Building the Kantorovich potential of three electrons on 11 sites of a square lattice

A finite lattice model has three electrons, at most one per site. The sites are A (0,0), B (1,0), C (2,0), D (1,1), E (2,1), F (3,1), G (1,2), H (2,2), J (0,3), K (1,3), L (2,3):

  A B C
    D E F
    G H
  J K L

The gate-screened pair energy 100(1/r − 1/√(r² + 4)) is rounded to w = 55, 30, 15, 11, 6, 6, 5, 3 at squared distances r² = 1, 2, 4, 5, 8, 9, 10, 13. The mean occupations are ρ = A 0.1, B 0.1, C 0.1, D 0.2, E 0.2, F 0.1, G 0.35, H 0.7, J 0.55, K 0.35, L 0.25. A plan is a mixture of configurations (lists of occupied sites) with these means, and V is the least mean repulsion of any plan. No quantum state with these occupations has less.

The pair energies are
   B  C  D  E  F  G  H  J  K  L
A 55 15 30 11  5 11  6  6  5  3
B    55 55 30 11 15 11  5  6  5
C       30 55 30 11 15  3  5  6
D          55 15 55 30 11 15 11
E             55 30 55  6 11 15
F                11 30  3  6 11
G                   55 30 55 30
H                      11 30 55
J                         55 15
K                            55

Given any potential u on the sites, call a configuration's repulsion minus its sum of u its net energy. If c is the lowest of the 165 net energies, averaging gives V ≥ c + Σ u_i ρ_i. Start from the Hartree potential Σ_{j≠i} w_ij ρ_j, rounded: u = A 30, B 48, C 46, D 78, E 86, F 50, G 104, H 73, J 46, K 92, L 84. The lowest is EGL, with c = 75 − 86 − 104 − 84 = −199, so V ≥ −199 + 216.2 = 17.2.

If every lowest configuration has at most k electrons in a set S, but ρ(S) > k, raising u on S by δ gains δ(ρ(S) − k), until a fuller configuration ties. Each step scans many sets for an S with a large gain. It lists the configurations that are lowest, then one that ties with them soonest and its present net energy.
1. S = AHJ has ρ = 1.35 but gets none from EGL. AEK has 1 there, at 27 − 30 − 86 − 92 = −181, so δ = 18. Now u = (48, 48, 46, 78, 86, 50, 104, 91, 64, 92, 84), c = −199, V ≥ 41.5.
2. S = CFGHJK has ρ = 2.15 but gets 1 from AEK, EGL. AHK has 2 there, at 41 − 48 − 91 − 92 = −190, so δ = 9. Now u = (48, 48, 55, 78, 86, 59, 113, 100, 73, 101, 84), c = −208, V ≥ 51.85.
3. S = BFHJ has ρ = 1.45 but gets at most 1 from AEK, AHK, EGL. BHK has 2 there, at 47 − 48 − 100 − 101 = −202, so δ = 6. Now u = (48, 54, 55, 78, 86, 65, 113, 106, 79, 101, 84), c = −214, V ≥ 54.55.
4. S = GHJKL has ρ = 2.2 but gets 2 from AHK, BHK. GHJ has 3 there, at 96 − 113 − 106 − 79 = −202, so δ = 12. Now u = (48, 54, 55, 78, 86, 65, 125, 118, 91, 113, 96), c = −238, V ≥ 56.95.
5. S = DFHL has ρ = 1.25 but gets 1 from AHK, BHK, GHJ. DHJ has 2 there, at 52 − 78 − 118 − 91 = −235, so δ = 3. Now u = (48, 54, 55, 81, 86, 68, 125, 121, 91, 113, 99), c = −241, V ≥ 57.7.
6. S = CDEGKL has ρ = 1.45 but gets 1 from AHK, BHK, DHJ, GHJ. DHK has 2 there, at 75 − 81 − 121 − 113 = −240, so δ = 1. Now u = (48, 54, 56, 82, 87, 68, 126, 121, 91, 114, 100), c = −242, V ≥ 58.15.
7. S = ABCDEG has ρ = 1.05 but gets 1 from AHK, BHK, DHJ, DHK, EJL, FGL, GHJ, GJL. EGJ has 2 there, at 66 − 87 − 126 − 91 = −238, so δ = 4. Now u = (52, 58, 60, 86, 91, 68, 130, 121, 91, 114, 100), c = −246, V ≥ 58.35.
8. S = C has ρ = 0.1 but gets none from AHK, BHK, DHJ, DHK, EGJ, EGL, EJL, FGL, GHJ, GJL. CHK has 1 there, at 50 − 60 − 121 − 114 = −245, so δ = 1. Now u = (52, 58, 61, 86, 91, 68, 130, 121, 91, 114, 100), c = −246, V ≥ 58.45.

The lowest configurations can now be mixed into ρ, and such a plan attains the bound:
probability | configuration | repulsion | sum of u
0.2 | GHJ | 55 + 30 + 11 = 96 | 342
0.15 | DHJ | 30 + 11 + 11 = 52 | 298
0.15 | EJL | 6 + 15 + 15 = 36 | 282
0.1 | AHK | 6 + 5 + 30 = 41 | 287
0.1 | BHK | 11 + 6 + 30 = 47 | 293
0.1 | CHK | 15 + 5 + 30 = 50 | 296
0.1 | FGL | 11 + 11 + 30 = 52 | 298
0.05 | DHK | 30 + 15 + 30 = 75 | 321
0.05 | EGJ | 30 + 6 + 30 = 66 | 312
Hence V = 0.2·96 + 0.15·52 + 0.15·36 + 0.1·41 + 0.1·47 + 0.1·50 + 0.1·52 + 0.05·75 + 0.05·66 = 58.45, which is 49.56 below the mean field, Σ_{i<j} w_ij ρ_i ρ_j ≈ 108.01. Relative to that 49.56, the gap was 83% initially, 13% after step 2, 3.0% after step 4, 0.61% after step 6 and 0.20% after step 7.